Ising model on the triangular lattice, with J₁, J₄ and h

The infinite triangular lattice consists of the integer points (x, y), with metric R² = x² + xy + y². Each site has a spin σ = ±1, and H = Σ J σᵢσⱼ − Σ h σᵢ, counting each pair once, with couplings labelled by symmetry class.

class | R² | example | pairs per site
1 | 1 | (0,0) to (1,0) | 3
4 | 7 | (0,0) to (2,1) | 6

Bound the ground-state energy per site, E₀, for (J₁, J₄, h) = (3, 1, 2), (−6, 1, 2), (6, −1, 20), (−3, 1, 1), (5, −2, 6), (−4, 3, 19), (5, −1, 11) and (12, −8, 17).

With spatial averages M = ⟨σ⟩ and C = ⟨σᵢσⱼ⟩, the energy per site is E = 3J₁C₁ + 6J₄C₄ − hM. An inequality that holds in every state of a small cluster can be averaged over all the cluster's symmetry images. That makes it a linear constraint on these moments in any configuration, periodic or not. Below, a, b, c, … are the values on a cluster's sites, in order, and brackets give the classes of their pairs. Each step adds a constraint that the last optimum violates, and minimizes E again. The steps were picked from a wider search, with the final certificate known.

For (3, 1, 2), E = −2M + 9C₁ + 6C₄. Term by term, E ≥ −17 at the moments (M, C₁, C₄) = (1, −1, −1).
On the pair a (0,0), b (2,1) [in class 4], L₁ = ⟨(1−a)(1−b)⟩ = 1 − 2M + C₄ ≥ 0. It was −2 at the last optimum; now linear programming gives E ≥ −15 at (0, −1, −1).
On the equilateral triangle a (0,0), b (1,0), c (0,1) [all pairs in class 1], ⟨(a+b+c)²⟩ = 3 + 6C₁ ≥ 1, as the sum is odd, so L₂ = 1 + 3C₁ ≥ 0. It was −2; now E ≥ −9 at (0, −1/3, −1).
On (3,0), (0,1), (1,3) [all pairs in class 4], (a+b+c)² ≥ 1 gives L₃ = 1 + 3C₄ ≥ 0. It was −2; now E ≥ −17/3 at (1/3, −1/3, −1/3).
The certificate is E + 17/3 = L₁ + 3L₂ + (5/3)L₃, in which no term is negative. From above, a search of periodic cells suggests σ = −1 only where x − y ≡ 0 mod 3 (3-site √3×√3 cell). Per cell 6 of 9 and 12 of 18 pairs are antiparallel, which matches the optimum, so E₀ = −17/3.
Relative to the ordering energy (a uniformly random configuration’s energy minus this one’s), 17/3, the gap went 200%, 165%, 59%, 0, and dropping one constraint reopens it to 24% (L₁), 106% (L₂) or 59% (L₃). For general couplings the multipliers are h/2 on L₁, J₁ on L₂ and (12J₄ − h)/6 on L₃. Varying h alone, the proof holds for 0 ≤ h ≤ 12.

For (−6, 1, 2), E = −2M − 18C₁ + 6C₄. With L₁ to L₃, E ≥ −62/3 at (1/3, 1, −1/3).
On the parallelogram a (1,1), b (0,1), c (0,0), d (−1,0) [ab, bc, cd in class 1; da in 4], one of a = b, b = c, c = d, d ≠ a must fail. Their failure rates obey 3(1 − C₁)/2 + (1 + C₄)/2 ≥ 1, or L₄ = 2 − 3C₁ + C₄ ≥ 0. It was −4/3; now E ≥ −14 at (1, 1, 1).
The certificate is E + 14 = L₁ + 5L₄ + 3(1 − C₁). Take σ = +1 everywhere. Per cell 0 of 3 and 0 of 6 pairs are antiparallel, which matches the optimum, so E₀ = −14.
Relative to the ordering energy, 14, the gap went 48%, 0, and dropping one constraint reopens it to 48% (L₄). Dropping just L₁ costs nothing. As M = 1 − (1/2)L₁ + (1/2)L₄ − (3/2)(1 − C₁), and M ≤ 1 always, any configuration within ε of E₀ has 1 − (1/2)ε ≤ M ≤ 1.

For (6, −1, 20), E = −20M + 18C₁ − 6C₄. With L₁ to L₄, E ≥ −32 at (1, −1/3, 1).
On (0,0), (1,0) [in class 1], L₅ = ⟨(1−a)(1−b)⟩ = 1 − 2M + C₁ ≥ 0. It was −4/3; now E ≥ −56/3 at (1/3, −1/3, 1).
On (0,0), (2,1), (1,2) [bc in 1; ab, ac in 4], (b+c−a)² ≥ 1 gives L₆ = 1 + C₁ − 2C₄ ≥ 0. It was −4/3; now E ≥ −44/3 at (1/3, −1/3, 1/3).
On a (1,−2), b (0,0), c (1,0), d (2,0), e (0,1) [bc, be, cd, ce in 1; ab, de in a further class 2, with R² = 3; ac, bd in a further class 3, with R² = 4; ad, ae in 4], ⟨(2b+2c+d+2e−a−3)²⟩ = 23 − 36M + 28C₁ − 6C₄ ≥ 1, so L₇ = 11 − 18M + 14C₁ − 3C₄ ≥ 0. It was −2/3; now E ≥ −376/27 at (8/27, −1/3, 1/3).
On the sites of L₇, ⟨(2b+2c+d+2e−a−1)²⟩ = 15 − 12M + 28C₁ − 6C₄ ≥ 1, so L₈ = 7 − 6M + 14C₁ − 3C₄ ≥ 0. It was −4/9; now E ≥ −208/15 at (1/3, −7/25, 9/25).
On a (0,−1), b (0,0), c (1,0), d (2,0), e (0,1), f (1,1), add these lines, whose means follow the arrows:
  4a − 2b − 4e − 6(c + d + f) → −20M
  4(cd + cf + df) + 2(ce + ef) + bc + be → 18C₁
  −3(ad + af) → −6C₄
  2de + bf − 3ac → 0, in class 2
  bd − ae → 0, in class 3
Over 2⁶ states the least sum is −12, so L₉ = 6 − 10M + 9C₁ − 3C₄ ≥ 0. It was −14/15; now E ≥ −12 at (3/5, 1/5, 3/5).
The certificate is E + 12 = 2L₉. Take σ = −1 only where x − y ≡ 0 mod 4 (4-site cell). Per cell 6 of 12 and 8 of 24 pairs are antiparallel, and the moments are (1/2, 0, 1/3), so E₀ = −12.
Relative to the ordering energy, 12, the gap went 167%, 56%, 22%, 16%, 16%, 0, and dropping one constraint reopens it to 16% (L₉). The simpler choice of σ = −1 only where x − y ≡ 0 mod 3 (3-site √3×√3 cell) has moments (1/3, −1/3, −1/3), so the certificate's nonzero term is L₉ = 2/3, and it lies 2·(2/3) = 4/3 above the lower bound.

For (−3, 1, 1), E = −M − 9C₁ + 6C₄. With L₁ to L₉, E ≥ −22/3 at (1/3, 5/9, −1/3).
On a (2,−1), b (0,0), c (1,0), d (2,0), e (−1,1), f (0,1), g (0,2), k (1,2) [ac, ad, bc, be, bf, cd, cf, ef, fg, gk in 1; ab, ce, cg, df, dk, eg, fk in 2; af, bd, bg, ck, dg in 3; ae, ag, ak, bk, de, ek in 4], ⟨(2a+b−c+d+e−f+g+k−2)²⟩ = 15 − 20M − 4C₁ + 18C₄ ≥ 1, so L₁₀ = 7 − 10M − 2C₁ + 9C₄ ≥ 0. It was −4/9; now E ≥ −328/45 at (13/45, 5/9, −1/3).
On a (0,−1), b (1,−1), c (0,0), d (1,0), e (2,0), f (0,1), g (1,1), k (2,1), l (−1,2), add:
  2(d + f) − 2(a + b + e + k) − 4l → −8M
  −(ab + cd + dg + ek) − 2(ac + cf + df + fg + gk) − 3(bd + de) − 4fl → −24C₁
  2(ae + al + bk + bl + el + kl) + ag + ck → 14C₄
Over 2⁹ states the least sum is −18, so L₁₁ = 9 − 4M − 12C₁ + 7C₄ ≥ 0. It was −52/45; now E ≥ −7 at (0, 5/9, −1/3).
The certificate is E + 7 = (3/4)L₃ + 2L₄ + (1/4)L₁₁. Take σ = −1 only where y ≡ 0, 1, 2 mod 6 (6-site cell). Per cell 4 of 18 and 24 of 36 pairs are antiparallel, which matches the optimum, so E₀ = −7.
Relative to the ordering energy, 7, the gap went 4.8%, 4.1%, 0, and dropping one constraint reopens it to 21% (L₃), 29% (L₄) or 4.1% (L₁₁). For general couplings the multipliers are (4J₁ + 24J₄ − 3h)/12 on L₃, −J₁ − h on L₄ and h/4 on L₁₁. Varying J₄ alone, the proof holds for J₄ ≥ 5/8. Below 5/8 the structure is beaten by σ = +1 everywhere, with moments (1, 1, 1).

For (5, −2, 6), E = −6M + 15C₁ − 12C₄. With L₁ to L₁₁, E ≥ −51/5 at (1/5, −1/3, 1/3).
On a (1,−1), b (2,−1), c (0,0), d (1,0), e (2,0), f (0,1), g (1,1), k (2,1), l (0,2), m (1,2), add:
  −(b + c + k + l) − 2(e + f) − 3(a + m) − 5(d + g) → −24M
  4(bd + cd + gk + gl) + 3(ab + ac + ad + gm + km + lm) + 2(de + df + dg + eg + fg) + be + cf + ek + fl → 48C₁
  −3(ak + al + bm + cm) − 6(bl + ck) → −24C₄
  3(bc + kl) + 2ef − 2(bg + cg + dk + dl) → 0, in class 2
  bf + ce + el + fk − 2(bk + cl) → 0, in class 3
Over 2¹⁰ states the least sum is −24, so L₁₂ = 1 − M + 2C₁ − C₄ ≥ 0. It was −1/5; now E ≥ −9 at (2/5, −1/15, 7/15).
The certificate is E + 9 = 3L₆ + 6L₁₂. Take σ = −1 only where x − y ≡ 0, 1 mod 4 (4-site cell). Per cell 8 of 12 and 8 of 24 pairs are antiparallel, and the moments are (0, −1/3, 1/3), so E₀ = −9.
Relative to the ordering energy, 9, the gap went 13%, 0, and dropping one constraint reopens it to 44% (L₆) or 13% (L₁₂). The simpler choice of σ = −1 only where x − y ≡ 0 mod 3 (3-site √3×√3 cell) has moments (1/3, −1/3, −1/3), so the certificate's nonzero terms are L₆ = 4/3 and L₁₂ = 1/3, and it lies 3·(4/3) + 6·(1/3) = 6 above the lower bound.

For (−4, 3, 19), E = −19M − 12C₁ + 18C₄. With L₁ to L₁₂, E ≥ −331/19 at (7/19, 9/19, −5/19).
On a (2,0), b (3,0), c (0,1), d (1,1), e (0,2), f (1,3), add:
  2d − (a + b) − 2(c + f) → −4M
  −2(cd + de) − 3ad → −7C₁
  2cf + af + bc + bf → 5C₄
  ac − bd → 0, in class 2
  2ae − 2df → 0, in class 3
Over 2⁶ states the least sum is −6, so L₁₃ = 6 − 4M − 7C₁ + 5C₄ ≥ 0. It was −2/19; now E ≥ −190/11 at (4/11, 5/11, −3/11).
On a (0,0), b (1,0), c (2,0), d (3,0), e (0,1), f (1,1), g (2,1), k (−1,2), l (2,2), m (−1,3), o (1,3), add:
  4f − 2(a + b + c + d + k + l) − 3(e + g) − 5(m + o) → −24M
  be + cg + km + lo − (ae + bf + cf + dg + ef + fg) → −2C₁
  2(ag + am + de + do + eo + gm) + bl + bm + ck + co + el + gk + ko + lm → 20C₄
  ak + dl + em + go − (af + df + fk + fl) → 0, in class 2
  2mo + ac + bd − 2(fm + fo) → 0, in class 3
  bo + cm − 2ad → 0, in a further class 5, with R² = 9
Over 2¹¹ states the least sum is −14, so L₁₄ = 7 − 12M − C₁ + 10C₄ ≥ 0. It was −6/11; now E ≥ −419/25 at (11/25, 13/25, −3/25).
The certificate is E + 419/25 = (7/10)L₁ + (79/50)L₁₃ + (47/50)L₁₄. Take σ = −1 only at (0,−1), (1,−1), (−1,0), (0,0), (1,0), (−1,1), (0,1), with periods (5,0), (0,5) (25-site 5×5 cell). Per cell 18 of 75 and 84 of 150 pairs are antiparallel, which matches the optimum, so E₀ = −419/25.
Relative to the ordering energy, 419/25, the gap went 3.9%, 3.1%, 0, and dropping one constraint reopens it to 1.2% (L₁), 0.88% (L₁₃) or 3.1% (L₁₄). As C₄ = −3/25 − (8/5)L₁ − (1/25)L₁₃ + (7/25)L₁₄, any configuration within ε of E₀ has −3/25 − (16/7)ε ≤ C₄ ≤ −3/25 + (14/47)ε.

For (5, −1, 11), E = −11M + 15C₁ − 6C₄. With L₁ to L₁₄, E ≥ −59/7 at (2/7, −1/3, 1/21).
On a cluster of 9 sites, optimized weights (not listed), checked on all 2⁹ states, give L₁₅ = 6 − 9M + 11C₁ − 4C₄ ≥ 0. It was −3/7; now E ≥ −8 at (1/3, −1/9, 4/9).
The certificate is E + 8 = 2L₁₂ + L₁₅. Take σ = −1 only at (0,0), (3,0), (1,1), (0,2), (2,2), (2,3), with periods (4,0), (0,4) (16-site 4×4 cell). Per cell 30 of 48 and 36 of 96 pairs are antiparallel, and the moments are (1/4, −1/4, 1/4), so E₀ = −8.
Relative to the ordering energy, 8, the gap went 5.4%, 0, and dropping one constraint reopens it to 2.8% (L₁₂) or 5.4% (L₁₅). The simpler choice of σ = −1 only where 2x − y ≡ 0, 1, 5, 8 mod 12 (12-site cell) has moments (1/3, −1/9, 7/18), so the certificate's nonzero terms are L₁₂ = 1/18 and L₁₅ = 2/9, and it lies 2·(1/18) + 2/9 = 1/3 above the lower bound.

For (12, −8, 17), E = −17M + 36C₁ − 48C₄. With L₁ to L₁₅, E ≥ −159/5 at (3/5, 1/5, 3/5).
On a cluster of 12 sites, optimized weights (not listed), checked on all 2¹² states, give L₁₆ = 11 − 16M + 16C₁ − 9C₄ ≥ 0. It was −4/5; now E ≥ −31 at (5/7, 3/7, 5/7).
The certificate is E + 31 = (1/2)L₅ + (39/2)L₆ + L₁₆. Take σ = −1 only where 2x − y ≡ 0 mod 7 (7-site √7×√7 cell). Per cell 6 of 21 and 6 of 42 pairs are antiparallel, which matches the optimum, so E₀ = −31.
Relative to the ordering energy, 31, the gap went 2.6%, 0, and dropping one constraint reopens it to 0.22% (L₅), 57% (L₆) or 2.6% (L₁₆). As M = 5/7 − (23/14)L₅ − (9/14)L₆ + (1/7)L₁₆, any configuration within ε of E₀ has 5/7 − (23/7)ε ≤ M ≤ 5/7 + (1/7)ε.

The searches whose results were kept took 2 s.